Three-index conditions on a few orbitals: tricarbon monoxide (CCCO) with C3–O at 1.4 Å, (8e, 8o)

The model geometry is linear, with these bond lengths in Å: C1–C2 1.28; C2–C3 1.30; C3–O 1.15. From there C3–O is set to 1.4 Å, the pieces moving rigidly. H is the Coulomb Hamiltonian of 8 electrons in the 8 natural orbitals of a ¹A₁ CASSCF/def2-SVP solution, with 9 inner orbitals (7 a₁, 1 b₁, 1 b₂) kept full. This finite model is defined by its integrals in double precision, and its lower bounds say nothing about the continuum.

Orbitals (C2v labels; main atomic weights):
1 (a₁): σ(C2–C3); C2 2p 34%, C3 2s 32%, C3 2p 19%
2 (a₁): σ(C3–O); O 2p 60%, C3 2p 25%
3 (b₁), 4 (b₂): π(C3–O); O 2p 80%, C3 2p 18%
5 (b₁), 6 (b₂): π*(C2–C3, C3–O); C3 2p 54%, O 2p 18%, non-valence 13%
7 (a₁): σ*(C3–O); O 2p 33%, C3 2s 31%, C3 2p 21%
8 (a₁): σ*(C2–C3); C2 2s 31%, C3 2p 25%, C2 2p 21%

The determinant Φ with occupations |22220000⟩ lies at −188.0605 hartree. E is H's lowest singlet eigenvalue, in millihartree (mEh) from there, and −E will be called the correlation energy. On which orbitals must T1 and T2′ be imposed to mend the DQG lower bound?

Energy bounds are rounded outwards (lower ones down, upper ones up). The gaps and percentages that follow come from the printed numbers.

⟨H⟩ is linear in the one- and two-electron density matrices (the moments), so its minimum under conditions that every state obeys is a lower bound, here certified in interval arithmetic. The minimizing moments are called the optimum. With annihilators a, occupations n = a†a and their total N, ⟨B†B⟩ ≥ 0 for any linear combination B of monomials aa (D), a†a† (Q) or a†a (G). For aaa (T1) or a†aa (T2), the three-electron terms cancel in ⟨B†B + BB†⟩ ≥ 0. T2′ is ⟨B†B + CC†⟩ ≥ 0, where C is of type a†aa and B adds single annihilators to it. The moments are spin-invariant, and obey the sum rules ⟨X(N − 8)⟩ = ⟨XS_z⟩ = 0 for X = 1 or a†a.

Full CI (492 ¹A₁ functions) gives a state Ψ with the leading weights |22220000⟩ 0.917, |22111100⟩ 0.017, |21121010⟩ 0.012, |21210110⟩ 0.012, |22022000⟩ 0.012, |22200200⟩ 0.012 and occupations 1.992, 1.955, 1.939, 1.939, 0.061, 0.061, 0.046, 0.007. Ψ proves E ≤ −165.211 and is numerically exact, so a lower bound's gap to that is its own slack. DQG gives E ≥ −177.54 in 0.4 s, a gap of 12.329 mEh, or 7.5% of the correlation energy.

Restricted to k orbitals, T1 and T2′ are matrices with one row for each operator, or k(2k² − k + 1) spin-adapted rows. The DQG optimum, with (uncertified) occupations 1.989, 1.949, 1.932, 1.932, 0.068, 0.068, 0.052, 0.010, violates them by over 10⁻⁵ on 9 of the 28 pairs, 40 of the 56 triples and 66 of the 70 quadruples of orbitals. An eigenvalue is the least value of a condition's mean square over B with coefficients of norm 1. Each line below adds the conditions on one of the most violated sets to DQG, or on all sets of a size at once, as separate matrices.
orbitals | rows | lowest eigenvalue | E ≥ | DQG gap closed
{3,5} | 14 | −0.00078 | −177.54 | 0%
{4,6} | 14 | −0.00078 | −177.54 | 0%
{3,5,7} | 48 | −0.0025 | −177.49 | 0.4%
{4,6,7} | 48 | −0.0025 | −177.49 | 0.4%
{1,2,8} | 48 | −0.0025 | −176.94 | 4.9%
{2,3,5,7} | 116 | −0.0048 | −177.20 | 2.8%
{2,4,6,7} | 116 | −0.0048 | −177.20 | 2.8%
{1,2,7,8} | 116 | −0.0041 | −174.75 | 23%
{1,2,3,6} | 116 | −0.0030 | −177.24 | 2.4%
all pairs | 392 | – | −177.52 | 0.2%
all triples | 2688 | – | −176.16 | 11%
all quadruples | 8120 | – | −173.52 | 33%

Now grow the best of those quadruples, 1 [σ(C2–C3)], 2 [σ(C3–O)], 7 [σ*(C3–O)] and 8 [σ*(C2–C3)], by adding each time the orbital that exposes the lowest eigenvalue. The DQG optimum violates T1 on the set. Take B₁ = a₈↑a₇↑a₂↑ and B₂ = a₈↑a₇↑a₁↑ (braces are anticommutators).
rounded mean of | Ψ | DQG
{B₁†, B₁} = n₂↑n₇↑n₈↑ + (1−n₂↑)(1−n₇↑)(1−n₈↑) = 1 − n₂↑ − n₇↑ − n₈↑ + n₂↑n₇↑ + n₂↑n₈↑ + n₇↑n₈↑ | 0.0019 | 0.0006
{B₂†, B₂} = n₁↑n₇↑n₈↑ + (1−n₁↑)(1−n₇↑)(1−n₈↑) | 0.0005 | −0.0004
{B₁†, B₂} = [n₇↑n₈↑ − (1−n₇↑)(1−n₈↑)]a†₂↑a₁↑ = −(1 − n₇↑ − n₈↑)a†₂↑a₁↑ | 0.0008 | 0.0018
The last column's −0.0004 for B₂ is already impossible, and the cross term makes it worse. For B = B₁ − B₂, ⟨B†B + BB†⟩ = 0.0006 − 0.0004 − 2×0.0018 = −0.0034, against 0.0008 in Ψ.
The DQG optimum violates T2′ on the set. Take B₁ = a†₁↓a₈↓a₁↑ and B₂ = a†₂↓a₈↓a₁↑.
rounded mean of | Ψ | DQG
{B₁†, B₁} = n₁↑(1−n₁↓)n₈↓ + (1−n₁↑)n₁↓(1−n₈↓) = n₁↓ − n₁↑n₁↓ + n₁↑n₈↓ − n₁↓n₈↓ | 0.0010 | 0.0001
{B₂†, B₂} = n₁↑(1−n₂↓)n₈↓ + (1−n₁↑)n₂↓(1−n₈↓) | 0.0012 | −0.0001
{B₁†, B₂} = −[n₁↑n₈↓ − (1−n₁↑)(1−n₈↓)]a†₂↓a₁↓ = (1 − n₁↑ − n₈↓)a†₂↓a₁↓ | −0.0004 | −0.0010
The last column's −0.0001 for B₂ is already impossible, and the cross term makes it worse. For B = B₁ + B₂, ⟨B†B + BB†⟩ = 0.0001 − 0.0001 − 2×0.0010 = −0.0020, against 0.0014 in Ψ. With 116 rows on {1,2,7,8} (0.4 s), E ≥ −174.75: 23% of the DQG gap is closed.

Adding orbital 3, 4, 5 or 6 would expose an eigenvalue of −0.0025, −0.0025, −0.0025 or −0.0025, so 5 [π*(C2–C3, C3–O)] is next. The previous optimum violates T1 on the enlarged set. For B = a₈↑a₅↓a₁↑, {B†, B} = n₁↑n₅↓n₈↑ + (1−n₁↑)(1−n₅↓)(1−n₈↑) = 1 − n₁↑ − n₅↓ − n₈↑ + n₁↑n₅↓ + n₁↑n₈↑ + n₅↓n₈↑ has the mean 0.001 in Ψ, but −0.002 in that optimum.
The previous optimum violates T2′ on the enlarged set. Take B₁ = a†₇↓a₅↑a₂↑ and B₂ = a†₅↓a₇↑a₂↑.
rounded mean of | Ψ | optimum
{B₁†, B₁} = n₂↑n₅↑(1−n₇↓) + (1−n₂↑)(1−n₅↑)n₇↓ = n₇↓ + n₂↑n₅↑ − n₂↑n₇↓ − n₅↑n₇↓ | 0.0299 | 0.0327
{B₂†, B₂} = n₂↑(1−n₅↓)n₇↑ + (1−n₂↑)n₅↓(1−n₇↑) | 0.0024 | 0.0007
{B₁†, B₂} = −[n₂↑ + (1−n₂↑)]a†₅↑a†₅↓a₇↓a₇↑ = −a†₅↑a†₅↓a₇↓a₇↑ | −0.0042 | −0.0066
In the last column the cross term's size exceeds the Cauchy–Schwarz limit √(0.0327×0.0007) = 0.0048. For B = B₁ + 4B₂, ⟨B†B + BB†⟩ = 0.0327 + 16×0.0007 − 8×0.0066 = −0.0089, against 0.0347 in Ψ. With 230 rows on {1,2,5,7,8} (0.6 s), E ≥ −174.42: 25% of the DQG gap is closed.

Adding orbital 3, 4 or 6 would expose an eigenvalue of −0.0046, −0.0030 or −0.0030, so 3 [π(C3–O)] is next. The previous optimum violates T1 on the enlarged set. Take B₁ = a₇↓a₇↑a₅↑ and B₂ = a₅↑a₃↓a₃↑.
rounded mean of | Ψ | optimum
{B₁†, B₁} = n₅↑n₇↑n₇↓ + (1−n₅↑)(1−n₇↑)(1−n₇↓) = 1 − n₅↑ − n₇↑ − n₇↓ + n₅↑n₇↑ + n₅↑n₇↓ + n₇↑n₇↓ | 0.9422 | 0.9404
{B₂†, B₂} = n₃↑n₃↓n₅↑ + (1−n₃↑)(1−n₃↓)(1−n₅↑) | 0.0013 | 0.0000
{B₁†, B₂} = [n₅↑ + (1−n₅↑)]a†₇↑a†₇↓a₃↓a₃↑ = a†₇↑a†₇↓a₃↓a₃↑ | −0.0215 | −0.0368
In the last column B₂ has a mean square of about zero, which by Cauchy–Schwarz leaves no room for such a cross term. For B = B₁ + 16B₂, ⟨B†B + BB†⟩ = 0.9404 + 256×0.0000 − 32×0.0368 = −0.2372, against 0.5870 in Ψ.
The previous optimum violates T2′ on the enlarged set. Take B₁ = a†₃↑a₈↑a₁↑ and B₂ = a†₃↓a₈↑a₁↓.
rounded mean of | Ψ | optimum
{B₁†, B₁} = n₁↑(1−n₃↑)n₈↑ + (1−n₁↑)n₃↑(1−n₈↑) = n₃↑ − n₁↑n₃↑ + n₁↑n₈↑ − n₃↑n₈↑ | 0.0010 | −0.0001
{B₂†, B₂} = n₁↓(1−n₃↓)n₈↑ + (1−n₁↓)n₃↓(1−n₈↑) | 0.0011 | −0.0001
{B₁†, B₂} = −[n₈↑ + (1−n₈↑)]a†₁↑a†₃↓a₃↑a₁↓ = −a†₁↑a†₃↓a₃↑a₁↓ | 0.0001 | −0.0007
The last column's −0.0001 for B₁ is already impossible, and the cross term makes it worse. For B = B₁ + B₂, ⟨B†B + BB†⟩ = −0.0001 − 0.0001 − 2×0.0007 = −0.0016, against 0.0023 in Ψ. With 402 rows on {1,2,3,5,7,8} (1.0 s), E ≥ −173.06: 36% of the DQG gap is closed.

Adding orbital 4 or 6 would expose an eigenvalue of −0.0025 or −0.0023, so 4 [π(C3–O)] is next. With 644 rows on {1,2,3,4,5,7,8} (1.6 s), E ≥ −172.01: 45% of the DQG gap is closed.

Orbital 6 [π*(C2–C3, C3–O)] comes last. With 968 rows on {1,2,3,4,5,6,7,8} (3.0 s), E ≥ −166.445: 90% of the DQG gap is closed, and 1.234 mEh (0.75% of the correlation energy) is left.

Leaving one orbital out loses part of the full gain, from DQG to T1 and T2′ on all orbitals:
orbital | occupation in Ψ | E ≥ | share of the full gain lost
1 [σ(C2–C3)] | 1.992 | −173.15 | 60%
2 [σ(C3–O)] | 1.955 | −174.83 | 76%
3 [π(C3–O)] | 1.939 | −172.03 | 50%
4 [π(C3–O)] | 1.939 | −172.03 | 50%
5 [π*(C2–C3, C3–O)] | 0.061 | −172.01 | 50%
6 [π*(C2–C3, C3–O)] | 0.061 | −172.01 | 50%
7 [σ*(C3–O)] | 0.046 | −174.27 | 71%
8 [σ*(C2–C3)] | 0.007 | −170.00 | 32%